Two-dimensional BC¹⁰⁺ at a bond length of 1, odd in x: finding a lower bound with a short, complete proof

An electron moves in the xz plane around two fixed nuclei on the z axis: A, of charge 6, at z = −0.5, and B, of charge 5, at z = 0.5. Its distances are a from A and b from B. E is the lowest level that is odd in x. In atomic units, without the constant Coulomb energy between A and B,
  H = −∇²/2 + V, with V = −6/a − 5/b.
A large variational calculation gives E ≈ −13.24614 (computed), and the continuum for this symmetry starts at 0. The task is to prove a lower bound without a basis set.

Use the elliptic coordinates λ = a + b and μ = a − b, and let p = λ² − μ², so that λ ≥ 1, −1 ≤ μ ≤ 1 and V = 2μ/p − 22λ/p. The lowest state is unique and has no nodes beyond those that its symmetry forces, so it is χ times a function of λ and μ, where χ = x. As ∇²χ = 0, ∇²(χf) = χΔf, where Δf = ∇²f + 2∇χ·∇f/χ. Then
  |∇λ|² = 4(λ² − 1)/p, |∇μ|² = 4(1 − μ²)/p, ∇λ·∇μ = 0, Δλ = 12λ/p, Δμ = −12μ/p.

The local energy of φ = χ exp(−S) is
  W = Hφ/φ = V + ΔS/2 − |∇S|²/2.
For any state ψ of this form, integration by parts gives ⟨ψ|H − W|ψ⟩ = ∫|∇ψ − ψ∇φ/φ|²/2 ≥ 0, so E ≥ inf W (Barta's inequality). Here S must be finite inside the region. It may have cusps, but no kink across a line, which would add a delta function to W. To be checked by hand, the proof must be short, so allow at most 20 terms in the numerator of W minus a constant, as one fraction in λ and μ. Limits are for ε → 0⁺. Proved bounds are rounded outwards.

A beam search adds simple terms to S one at a time, within that limit, with constants sized from the variational calculation. At each step it keeps up to three forms of S, judged by their gap to the computed E and the length of the numerator, and in all it tries about 60. The steps below retrace the winning form, and show in hindsight that all but the last fall short of the final bound. Each new term is compared with others that are picked afterwards, from those that do clearly worse, or from the best few of those that are too long for the search.

Start with S = αλ + βμ, for which
  W = −2α²(λ² − 1)/p − 2β²(1 − μ²)/p + 2(3α − 11)λ/p + 2(1 − 3β)μ/p.
A search over simple configurations finds a few that bound inf W from above.
  At λ = 1 + ε, μ = 1 (at B), εW tends to C₁ = 3α − 3β − 10, which must not be negative.
  At λ = 1.5, μ = −1 (on the axis, 0.25 from A), W is W₁ = −2α² + 36α/5 + 24β/5 − 28.
So inf W ≤ W₁ + 8C₁/5 = −2α² + 12α − 44 = −26 − 2(α − 3)². Whatever the coefficients, that is at most −26.

Some candidates for a term γf, with all the coefficients optimized (computed):
  f | terms in the numerator | best γ | inf W
  μ²/(1 + μ²) | 21 | −2.2 | −16.0
  1/(2 + μ) | 17 | −4.3 | −16.1
  μ⁴ | 10 | −0.48 | −15.7
  ln(4 − μ) | 11 | 26 | −13.7
  ln(1 + λ) | 8 | no gain (meaning under about 1% of what is left to gain)
The winning form has f = ln(4 − μ), for which Δf = (12μ/(4 − μ) − 4(1 − μ²)/(4 − μ)²)/p, so that S = αλ + βμ + γ ln(4 − μ) and
  W = −2α²(λ² − 1)/p + 2(3α − 11)λ/p + 2(1 − 3β)μ/p + 6γμ/(p(4 − μ)) − 2γ(1 − μ²)/(p(4 − μ)²) − 2(1 − μ²)(β − γ/(4 − μ))²/p.
A search over simple configurations finds a few that bound inf W from above.
  At λ = 1.5, μ = −0.75 (0.38 from A), W is W₁ = −40α²/27 − 14β²/27 + 112βγ/513 − 224γ²/9747 + 16α/3 + 8β/3 − 5696γ/9747 − 184/9.
  At λ = 1.25, μ = 2/3 (0.29 from B), W is W₂ = −162α²/161 − 160β²/161 + 96βγ/161 − 72γ²/805 + 1080α/161 − 576β/161 + 792γ/805 − 3768/161.
So inf W ≤ 5W₁/8 + 3W₂/8 = −22661α²/17388 − 12115β²/17388 + 29738βγ/82593 − 375869γ²/7846335 + 2825α/483 + 157β/483 + 29059γ/7846335 − 31232/1449, which is concave. Whatever the coefficients, that is at most −13.568.

Some candidates for a term δf, with all the coefficients optimized (computed):
  f | terms in the numerator | best δ | inf W
  μ⁴ | 17 | 0.066 | −13.53
  λμ² | 20 | 0.11 | −13.68
  1/λ | 23 | 0.13 | −13.58
The winning form has f = μ⁴, for which Δf = 48(μ² − 2μ⁴)/p, so that S = αλ + βμ + γ ln(4 − μ) + δμ⁴.
The optimum has α ≈ 2.30, β ≈ 7.63, γ ≈ 27.9 and δ ≈ 0.0661. To leave room to round the coefficients, aim for E ≥ −13.56.

Round the coefficients to fractions one at a time, optimizing the rest again. Repeat with larger denominators, and keep the shortest proof found. With S = 2.3λ + 7.54μ + 27.64 ln(4 − μ) + 0.06μ⁴,
  p(V + 13.56) = 13.56λ² − 22λ + 2μ − 13.56μ²
  pΔS/2 = 13.8λ − 45.24μ + 1.44μ²(1 − μ²) − 1.44μ⁴ + 165.84μ/(4 − μ) − 55.28(1 − μ²)/(4 − μ)²
  p|∇S|²/2 = 10.58(λ² − 1) + 2(1 − μ²)(7.54 + 0.24μ³ − 27.64/(4 − μ))²
The variables separate, as p(W + 13.56) = F + G with
  F = 10.58 − 8.2λ + 2.98λ²
  G = −43.24μ − 12.12μ² − 2.88μ⁴ + 165.84μ/(4 − μ) − 55.28/(4 − μ)² + 55.28μ²/(4 − μ)² − 2(1 − μ²)(7.54 + 0.24μ³ − 27.64/(4 − μ))²
Numerically, F is lowest near λ = 1.38, at 4.939, and G near μ = −1.00, at −4.928. As p > 0, it is enough to prove F ≥ 4.934 and G ≥ −4.934.
Clearing the denominators of F,
  N = 500(F − 4.934) = 2823 − 4100λ + 1490λ²
Put λ = 1 + w, with w ≥ 0. Then
  N = 213 − 1120w + 1490w²
    Its terms come closest to cancelling near w = 0.38, so try simple squares, including some that are small there, and choose among them by linear programming:
    = 20(3 − 8w)² + 8(2 − 5w)² + 1 + 10w²
Clearing the denominators of G,
  M = 2500(4.934 + G)(4 − μ)² = 27408 + 20128μ − 136571μ² − 79900μ³ + 217190μ⁴ + 63696μ⁵ − 90240μ⁶ + 20400μ⁷ + 4320μ⁸ − 2304μ⁹ + 288μ¹⁰
Put μ = 2v − 1, with 0 ≤ v ≤ 1. Then
  M = 375 + 258708v − 3183308v² + 13896672v³ − 24251296v⁴ + 13719552v⁵ + 9083904v⁶ − 16852992v⁷ + 9732096v⁸ − 2654208v⁹ + 294912v¹⁰
    Its terms come closest to cancelling near v = 0.84, so try simple squares, including some that are small there, and choose among them by linear programming:
    = 100v(1 − v)(10 − 57v + 54v²)²(26 + 3v + 10v³) + 100v³(7 − 10v²)²(8 + 20v + 21v⁴) + 5v²(1 − v)²(1800 + 1640v + 1319v² + 7200v⁵ + 5400v⁶ + 1152v⁷) + (1 − v)⁵(959 + 919v + 60000v³ + 3819822v⁴ + 2400000v⁵ + 647613v⁶)/3 + 166/3 + 27v² + 16v³/3 + 13v⁶/3 + 3v⁷ + 16v⁸ + 16v⁹ + 77v¹⁰ + 111v¹¹
In the final forms, every term is a product of squares and of factors that are nonnegative in the allowed ranges, so W ≥ −13.56 everywhere, and E ≥ −13.56.